Rabi model: which of two sectors lies lower

A doublet (σz = ±1, σ₊ = σ₋† = |↑⟩⟨↓|) couples to an untruncated oscillator a. In units of a's quantum,
H = a†a + 0.1σz + 0.4(a + a†)(σ₊ + σ₋).
E₁ is the lowest energy among the states that H connects to |0,↓⟩ (no quanta), and E₂ the same for |0,↑⟩. Enclose E₂ − E₁.

Bounds, which may include a small safety margin, are rounded outwards (lower ones down, upper ones up), and pivots are rounded down. Gaps come from the printed numbers.

First sector. aσ₊ annihilates |0,↓⟩, and a†σ₊ and a†σ₋ alternately generate |0,↓⟩, |1,↑⟩, |2,↓⟩, |3,↑⟩, |4,↓⟩, …. In this chain d(n) = ⟨n|H|n⟩ and β(n) = ⟨n−1|H|n⟩², counting sites from 0.
|2j,↓⟩: d(2j) = 2j − 0.1, β(2j) = 0.16(2j).
|2j+1,↑⟩: d(2j+1) = (2j+1) + 0.1 = 2j + 1.1, β(2j+1) = 0.16(2j+1).
Thus d = −0.1, 1.1, 1.9, 3.1, 3.9, 5.1, 5.9, 7.1, … and β = 0, 0.16, 0.32, 0.48, 0.64, 0.8, 0.96, 1.12, ….

Second sector. aσ₋ annihilates |0,↑⟩, and a†σ₋ and a†σ₊ alternately generate |0,↑⟩, |1,↓⟩, |2,↑⟩, |3,↓⟩, |4,↑⟩, ….
|2j,↑⟩: d(2j) = 2j + 0.1, β(2j) = 0.16(2j).
|2j+1,↓⟩: d(2j+1) = (2j+1) − 0.1 = 2j + 0.9, β(2j+1) = 0.16(2j+1).
Thus d = 0.1, 0.9, 2.1, 2.9, 4.1, 4.9, 6.1, 6.9, … and β = 0, 0.16, 0.32, 0.48, 0.64, 0.8, 0.96, 1.12, ….

In the first sector, ψ = (50, −17, 5, −1) has Σψ² = 2815 and Σdψ² = −250 + 317.9 + 47.5 + 3.1 = 118.5, and the links subtract 2(850√0.16 + 85√0.32 + 5√0.48) ≥ 783, so ⟨H⟩ ≤ (118.5 − 783)/2815 ≤ −0.236. For any weight q > 0, a link can lower the energy by at most qψ(n)² + (β/q)ψ(n−1)², by a completed square. So H ≥ diag R, with R(n) = d(n) − q(n) − β(n+1)/q(n+1) and q(0) = 0. In the second sector, q(2j) = 0.8(2j) and q(2j+1) = 0.8(2j+1) give
R(2j) = 2j + 0.1 − 0.8(2j) − 0.2 = 0.4j − 0.1,
R(2j+1) = 2j + 0.9 − 0.8(2j+1) − 0.2 = 0.4j − 0.1.
Beyond site 3, R(n) ≥ R(4) = 0.7 ≥ x = −0.093, so there the pivots of H − x, eliminated inwards by p(n) = d(n) − x − β(n+1)/p(n+1), are at least q(n). From q(4) = 3.2, rounding down:
p(3): 2.993 − 0.64/3.2 → 2.793
p(2): 2.193 − 0.48/2.793 → 2.021
p(1): 0.993 − 0.32/2.021 → 0.834
p(0): 0.193 − 0.16/0.834 → 0.001
All are positive, so E₂ ≥ −0.093 > −0.236 ≥ E₁.

Conversely, for E₂, ψ = (20, −10, 3, −1) has Σψ² = 510 and Σdψ² = 40 + 90 + 18.9 + 2.9 = 151.8, and the links subtract 2(200√0.16 + 30√0.32 + 3√0.48) ≥ 198.09, so ⟨H⟩ ≤ (151.8 − 198.09)/510 ≤ −0.09. For E₁, q(2j) = 0.8(2j) and q(2j+1) = 0.8(2j+1) give
R(2j) = 2j − 0.1 − 0.8(2j) − 0.2 = 0.4j − 0.3,
R(2j+1) = 2j + 1.1 − 0.8(2j+1) − 0.2 = 0.4j + 0.1.
Beyond site 3, R(n) ≥ R(4) = 0.5 ≥ x = −0.238, and from q(4) = 3.2:
p(3): 3.338 − 0.64/3.2 → 3.138
p(2): 2.138 − 0.48/3.138 → 1.985
p(1): 1.338 − 0.32/1.985 → 1.176
p(0): 0.138 − 0.16/1.176 → 0.001
Hence 0.143 ≤ E₂ − E₁ ≤ −0.09 + 0.238 = 0.148.

With more digits, and the two gaps' sum relative to the splitting of about 0.144:
last site kept | E₁ | E₂ | both gaps/splitting | decided | time
1 | [−0.241, −0.221] | [−0.101, −0.065] | 0.39 | yes | 4 ms
2 | [−0.2366, −0.2350] | [−0.0924, −0.0896] | 0.031 | yes | 5 ms
3 | [−0.236190, −0.236113] | [−0.09196, −0.09178] | 0.0018 | yes | 6 ms
4 | [−0.2361749, −0.2361717] | [−0.0919179, −0.0919112] | 6.9e-5 | yes | 6 ms
So 0.1442538 ≤ E₂ − E₁ ≤ 0.1442637 from the last row, against 0.2 without the coupling. The last row's upper states have ⟨a†a⟩ ≈ 0.121 and ⟨σz⟩ ≈ −0.793, against ⟨a†a⟩ ≈ 0.216 and ⟨σz⟩ ≈ 0.630 (uncertified).

With the couplings scaled by λ:
λ | E₂ − E₁
0.25 | [0.195, 0.196]
0.5 | [0.184, 0.185]
0.75 | [0.166, 0.167]
1 | [0.144, 0.145]
1.25 | [0.120, 0.121]
1.5 | [0.0967, 0.0968]
2 | [0.0554, 0.0555]